Weighted clusters for the spin-1/2 Heisenberg model on the stacked honeycomb lattice, J = (1, 0.4)

Spins 1/2 sit on the infinite stacked honeycomb lattice (identical layers directly above each other). Its 3D cell has two sites (A1, A2), and A2(−1,0,0) is A2 shifted by (−1,0,0) cells. Each cell's five bonds form two symmetry classes:
class 1, J₁ = 1: A1–A2, A1–A2(−1,0,0), A1–A2(0,−1,0) (in a layer, making sheets)
class 2, J₂ = 0.4: A1–A1(0,0,1), A2–A2(0,0,1) (between layers, making chains)
H = Σ J Sᵢ·Sⱼ counts each bond once, with ħ = 1. Bound the ground-state energy per site, e.

Bounds are rounded outwards (lower ones down, upper ones up). Unless stated otherwise, gaps and percentages come from the printed numbers.

Let c₁, c₂ be the means of ⟨S·S⟩ over each class. Then e = 1.5 c₁ + 0.4 c₂. Adding angular momenta shows 3c₁ ≥ −5/4 on a three-arm star (A1, A2, A2(−1,0,0), A2(0,−1,0)) and 3c₁ + c₂ ≥ −3/2 on a four-arm star (A1, A2, A1(0,0,1), A2(−1,0,0), A2(0,−1,0)). Multiplying by 0.1 and 0.4 and summing gives e ≥ −0.7250.

Any state bounds e from above. These repeat a unit along the given cell vectors, perhaps with commuting or disjoint gates on top, so that interval arithmetic can evaluate them on the infinite lattice.
optimized unit | repeated by | e ≤
four unentangled spins | (1,0,0) (0,1,0) (0,0,2) | −0.475 + 10⁻⁶
four spins with 10 commuting gates exp(−iθSᶻSᶻ), one a bond, in local axes | (1,0,0) (0,1,0) (0,0,2) | −0.5990
two 10-site clusters | (2,−1,−2) (1,0,2) (1,−2,0) | −0.5686
one 16-site cluster joined by four 4-site gates | (1,0,2) (1,0,−2) (1,−2,0) | −0.6048

For Anderson's cluster bound, spread one cell's total couplings, 3 for c₁ and 0.8 for c₂, over the matching terms in a cluster, to make an operator W. Averaged over its symmetry copies, ⟨W⟩ = 2e in the ground state, so e ≥ λ/2 for its lowest eigenvalue λ. The weights can be tuned, and other terms added with weights that cancel over equivalent places, since neither changes that average. These are six of 45 clusters tried with tuned weights, each the best trade-off of bound and simplicity in its size range, except V, picked as a weaker contrast:
I, A1 with four of its five neighbours: A1, A2(−1,0,0), A2(0,−1,0), A1(0,0,1), A1(0,0,−1)
II, A1 with its five neighbours and two further sites: A1, A2, A2(−1,0,0), A2(0,−1,0), A1(0,0,1), A1(0,0,−1), A1(1,−1,0), A1(−1,1,0)
III, a class-2 bond with its eight neighbours: A1, A1(0,0,1), A1(0,0,−1), A1(0,0,2), A2, A2(−1,0,0), A2(0,−1,0), A2(0,0,1), A2(−1,0,1), A2(0,−1,1)
IV, a class-1 bond with its eight neighbours and two further sites: A1, A2, A1(0,0,1), A1(0,0,−1), A2(0,0,1), A2(0,0,−1), A1(1,0,0), A1(0,1,0), A2(−1,0,0), A2(0,−1,0), A1(1,−1,0), A1(−1,1,0)
V, a class-2 bond with its eight neighbours and two further sites: A1, A1(0,0,1), A1(0,0,−1), A1(0,0,2), A1(0,0,−2), A1(0,0,3), A2, A2(−1,0,0), A2(0,−1,0), A2(0,0,1), A2(−1,0,1), A2(0,−1,1)
VI, A1 with its five neighbours and ten further sites: A1, A2, A2(−1,0,0), A2(0,−1,0), A1(0,0,1), A1(0,0,−1), A2(0,0,1), A2(0,0,−1), A1(1,−1,0), A1(−1,1,0), A2(−1,0,1), A2(−1,0,−1), A2(0,−1,1), A2(0,−1,−1), A1(1,0,0), A1(0,1,0)

The table has certified lower bounds on e, with the number of free weights in brackets. The gap is from a row's best bound to the best trial state's energy, relative to that energy's magnitude, 0.6048.
cluster | sites | bonds by class | equal weights | tuned weights | added pair terms | added four-site terms | gap | seconds
I | 5 | 2+2 | −0.8034 | none free | none free | none free | 33% | <0.1
II | 8 | 5+2 | −0.8114 | −0.6945 (2) | −0.6910 (5) | −0.6910 (14) | 14% | 0.3
III | 10 | 6+6 | −0.7292 | −0.6904 (2) | −0.6892 (3) | −0.6892 (7) | 14% | 0.5
IV | 12 | 9+4 | −0.8042 | −0.6813 (5) | −0.6671 (18) | not run | 10% | 1
V | 12 | 6+8 | −0.7690 | −0.6902 (3) | −0.6852 (7) | −0.6851 (37) | 13% | 1
VI | 16 | 13+8 | −0.7058 | −0.6683 (7) | −0.6465 (31) | not run | 6.9% | 27
On VI, tuned weights close 37% of the gap from −0.7058 and added pair terms 22%.

Number the sites of VI from 1 to 16. Each row's terms share its weight evenly.
for | terms | equal weight | mean in a ground state of that W | tuned weight
c₁ | 1–2 | 3/13 | −0.291 | 0.73
c₁ | 1–3, 1–4 | 6/13 | −0.324 | 1.09
c₁ | 2–15, 2–16 | 6/13 | −0.433 | 0.46
c₁ | 3–10, 4–9 | 6/13 | −0.552 | 0.18
c₁ | 5–7, 6–8 | 6/13 | −0.406 | 0.18
c₁ | 5–11, 5–13, 6–12, 6–14 | 12/13 | −0.408 | 0.36
c₂ | 1–5, 1–6 | 0.2 | −0.196 | 0.59
c₂ | 2–7, 2–8 | 0.2 | −0.221 | 0.15
c₂ | 3–11, 3–12, 4–13, 4–14 | 0.4 | −0.232 | 0.06
Equal weights let c₁ be −0.552 on 3–10 but −0.291 on the equivalent 1–2. Tuning gives these two terms the weights 0.090 and 0.73, and both means become −0.384 in a mixture of the tuned W's lowest states. For total Sᶻ = 1, 2, 3, 4, 5, W's lowest levels are −1.3365, −1.3365, −1.3365, −1.2047, −1.0390, and no other sector goes below the least of them. With these rounded weights, interval Cholesky factorization proves W ≥ −1.3365, so e ≥ −0.6683.

That optimum still tells apart operators that the lattice makes equivalent. Added terms equalize the sets (a), (b) and (c) in turn, each the best of up to four tried, using 14 of the 24 further free weights.
set | added terms | mean just before its turn | weight
(a) | S·S on 1–9, 1–10 | 0.195 | −0.571
(a) | S·S on 1–15, 1–16 | 0.214 | −0.183
(a) | S·S on 2–3, 2–4 | 0.222 | 0.253
(a) | S·S on 3–4 | 0.235 | 0.261
(a) | S·S on 7–11, 7–13, 8–12, 8–14 | 0.248 | 0.071
(a) | S·S on 9–15, 10–16 | 0.229 | 0.024
(a) | S·S on 11–13, 12–14 | 0.250 | 0.04
(a) | S·S on 15–16 | 0.250 | 0.105
(b) | S·S on 1–7, 1–8 | 0.187 | −0.143
(b) | S·S on 1–11, 1–12, 1–13, 1–14 | 0.177 | −0.518
(b) | S·S on 2–5, 2–6 | 0.184 | −0.049
(b) | S·S on 3–5, 3–6, 4–5, 4–6 | 0.192 | 0.249
(b) | S·S on 7–15, 7–16, 8–15, 8–16 | 0.215 | 0.224
(b) | S·S on 9–13, 9–14, 10–11, 10–12 | 0.218 | 0.237
(c) | S·S on 5–6 | 0.189 | −0.115
(c) | S·S on 7–8 | 0.229 | 0.035
(c) | S·S on 11–12, 13–14 | 0.227 | 0.08
The nine earlier weights are now 0.831, 1.249, 0.444, 0.027, 0.147, 0.302, 0.558, 0.205, 0.037. With this rounding, W ≥ −1.2943, so e ≥ −0.6472, a gain of 0.0211. With unrounded weights, the three steps bring 62%, 30% and 8% of the gain. The table's −0.6465 comes from a separate certificate, with all 31 free weights tuned to seven decimals.

The best lower bound is the table's entry for VI with added pair terms, whose certificate isn't printed. So −0.6465 ≤ e ≤ −0.6048, which is 0.1298 to 0.1715 below the unentangled state's −0.475. Quantum Monte Carlo on 864 sites at temperature 1/40 gives an uncertified −0.6143 ± 0.0001, 77% of the way from the lower bound to the upper.
uncertified mean | optimum of cluster VI | best trial state | difference × coefficient in e
c₁ | −0.3688 | −0.3491 | 0.0296
c₂ | −0.2329 | −0.2033 | 0.0118
The last column adds up to 0.0414, which differs from cluster VI's gap of 0.0417 owing to rounding.

Retuning cluster IV, without added terms, at other values of J₂ gives these bounds, beside its uncertified means:
J₂ | e ≥ | c₁ | c₂
−0.2 | −0.6319 | −0.40 | 0.17
0 | −0.6052 | −0.40 | 0.01
0.2 | −0.6363 | −0.40 | −0.20
0.6 | −0.7362 | −0.37 | −0.30
0.8 | −0.7988 | −0.36 | −0.33
1.2 | −0.9409 | −0.32 | −0.38
Used as a trial state at another J₂, the original ground state has energy e + (c₂)(J₂ − 0.4), which can't be below that row's bound. Since e ≤ −0.6048, J₂ = 1.2 gives c₂ ≥ (−0.9409 + 0.6048)/0.8 ≥ −0.421 and J₂ = 0 gives c₂ ≤ (−0.6052 + 0.6048)/(−0.4) ≤ 0.001.